Confining the equilibrium size of ³A₁′ in two electrons on four charges 1/2 (centred triangle)

Two electrons move in the continuum around fixed point charges: X(2), X(3) and X(4) form an equilateral triangle, at a distance R from X(1) at its centre. In atomic units Ĥ = h₁ + h₂ + 1/r₁₂ + C/R, with h = −∇²/2 − (1/2)/r_X(1) − (1/2)/r_X(2) − (1/2)/r_X(3) − (1/2)/r_X(4). Here C/R is the centres' exact repulsion, so C is 3·(1/4)/1 + 3·(1/4)/1.732 ≈ 1.183. The point group is D3h, with X(1) at (0, 0, 0)R, X(2) at (1.00, 0, 0)R, X(3) at (−0.50, 0.87, 0)R and X(4) at (−0.50, −0.87, 0)R. E(R) is the lowest level in ³A₁′ (totally symmetric). Where is its minimum, with the shape held fixed?

Bounds are rounded outwards (lower ones down, upper ones up), C is rounded down in the bound for small R, and each chord's constant term comes from its rounded slope. Gaps and percentages come from the printed numbers, and the gaps are rounded up.

At each size, h is replaced by certified lower bounds on its levels, and 1/r₁₂ by the smaller (Q r₁₂ Q)⁻¹ on a set Q of orbital pairs. That is Bazley's lower bound on E, and it also gives a ρ below the next level. A normalized ψ of K correlated Gaussians gives the upper bound λ, with residual r = (Ĥ − λ)ψ. For a shift c that makes Ĥ + c positive, (Ĥ − E)(Ĥ − ρ)/(Ĥ + c) ≥ 0. This weighted form of Temple's inequality puts E within the gap μ(ρ + c)/(ρ − λ) of λ, for a certified μ ≥ ⟨r|(Ĥ + c)⁻¹|r⟩, rounded up far enough to cover the rounding of λ. An uncertified scan with a small basis locates the well and guides the choice of sizes. At R = 2.69, where ρ = −0.304 and c = 1.471:

K | λ | weighted gap
8 | −0.3173 | 0.00326·1.167/0.0133 ≤ 0.2861
16 | −0.3187 | 0.000813·1.167/0.0147 ≤ 0.0646
32 | −0.31905 | 0.000136·1.167/0.01505 ≤ 0.01055
64 | −0.31910 | 1.47×10⁻⁵·1.167/0.01510 ≤ 0.00114
128 | −0.319113 | 1.75×10⁻⁶·1.167/0.015113 ≤ 0.000136

The well's lowest upper bound is U = −0.319113, at R = 2.69. Other sizes, each with its own c, can do with fewer Gaussians where they lie well above that:

R | Bazley | ρ | K | λ | weighted gap | best lower bound L | seconds
0.9 | −0.0252 | 0.016 | 8 | −0.0233 | 0.00131·2.582/0.0393 ≤ 0.0861 | −0.0252 | 19
1.85 | −0.3003 | −0.275 | 8 | −0.2979 | 0.00276·1.476/0.0229 ≤ 0.1779 | −0.3003 | 16
2.4 | −0.3186 | −0.300 | 128 | −0.317644 | 1.53×10⁻⁶·1.258/0.017644 ≤ 0.000110 | −0.317754 | 62
2.57 | −0.3198 | −0.302 | 128 | −0.318887 | 2.53×10⁻⁶·1.208/0.016887 ≤ 0.000181 | −0.319068 | 63
2.69 | −0.3200 | −0.304 | 128 | −0.319113 | 1.75×10⁻⁶·1.167/0.015113 ≤ 0.000136 | −0.319249 | 64
2.83 | −0.3200 | −0.303 | 128 | −0.318892 | 1.86×10⁻⁶·1.129/0.015892 ≤ 0.000133 | −0.319025 | 55
3.02 | −0.3195 | −0.304 | 128 | −0.318021 | 3.72×10⁻⁶·1.095/0.014021 ≤ 0.000291 | −0.318312 | 41
3.5 | −0.3159 | −0.299 | 128 | −0.314588 | 3.76×10⁻⁶·0.863/0.015588 ≤ 0.000209 | −0.314797 | 58
4.5 | −0.3112 | −0.296 | 128 | −0.309259 | 4.55×10⁻⁶·0.782/0.013259 ≤ 0.000269 | −0.309528 | 56
6.5 | −0.3072 | −0.270 | 64 | −0.305035 | 1.72×10⁻⁵·0.728/0.035035 ≤ 0.000358 | −0.305393 | 26
10.5 | −0.2906 | −0.248 | 8 | −0.2883 | 0.00199·0.78/0.0403 ≤ 0.0386 | −0.2906 | 11
19 | −0.2720 | −0.208 | 8 | −0.2702 | 0.00169·0.87/0.0622 ≤ 0.0237 | −0.2720 | 39

Scaling lengths by R turns R²Ĥ into a kinetic energy plus R times a fixed potential, so R²E is concave and lies above its chords. Between sizes a and b, R²(E − U) is therefore at least its own chord less |U|(R − a)(b − R). Give each size with L > U the reach w = R√((L − U)/|U|), rounded down. By Cauchy–Schwarz, E stays above U between two sizes whose reaches add up to more than the step between them:

R | L − U | w | w + next w, against the step
0.9 | 0.293913 | 0.863 | 1.312 > 0.95
1.85 | 0.018813 | 0.449 | 0.605 > 0.55
2.4 | 0.001359 | 0.156 | 0.1865 > 0.17
2.57 | 0.000045 | 0.0305 | —
2.69 | −0.000136 | no reach | —
2.83 | 0.000088 | 0.0469 | 0.1979 > 0.19
3.02 | 0.000801 | 0.151 | 0.558 > 0.48
3.5 | 0.004316 | 0.407 | 1.186 > 1
4.5 | 0.009585 | 0.779 | 2.119 > 2
6.5 | 0.013720 | 1.34 | 4.47 > 4
10.5 | 0.028513 | 3.13 | 10.43 > 8.5
19 | 0.047113 | 7.3 | —

For small R, uniting the centres and dropping the electrons' repulsion (1s 2s, charge 2) gives E ≥ −2.5 + 1.183/R, which is at least −0.14 up to R = 0.5. Its reach there is 0.374, and 1.237 > 0.4 joins it to R = 0.9. Over R ≤ 19, then, E is lowest between R = 2.57 and 2.83 (±4.8%), which proves a local minimum. The chords there, rounded down to R²E ≥ 2.233865 − 1.689213R and 2.395878 − 1.749441R, keep E above −0.31934 and −0.31936, so that minimum is in [−0.31936, −0.319113]. Reaching R = 19 from there costs at least 0.047113. The minimum is between 0.069113 and 0.06936 below separated centres with one 1s electron on a charge 1/2 and one 1s electron on another charge 1/2 (−1/8 − 1/8 = −0.25), a depth known to ±0.18%. Other ways of breaking up, or of changing shape, may lie lower. Bazley's bounds alone first exceed U at R = 2.4 and 3.5, going outwards.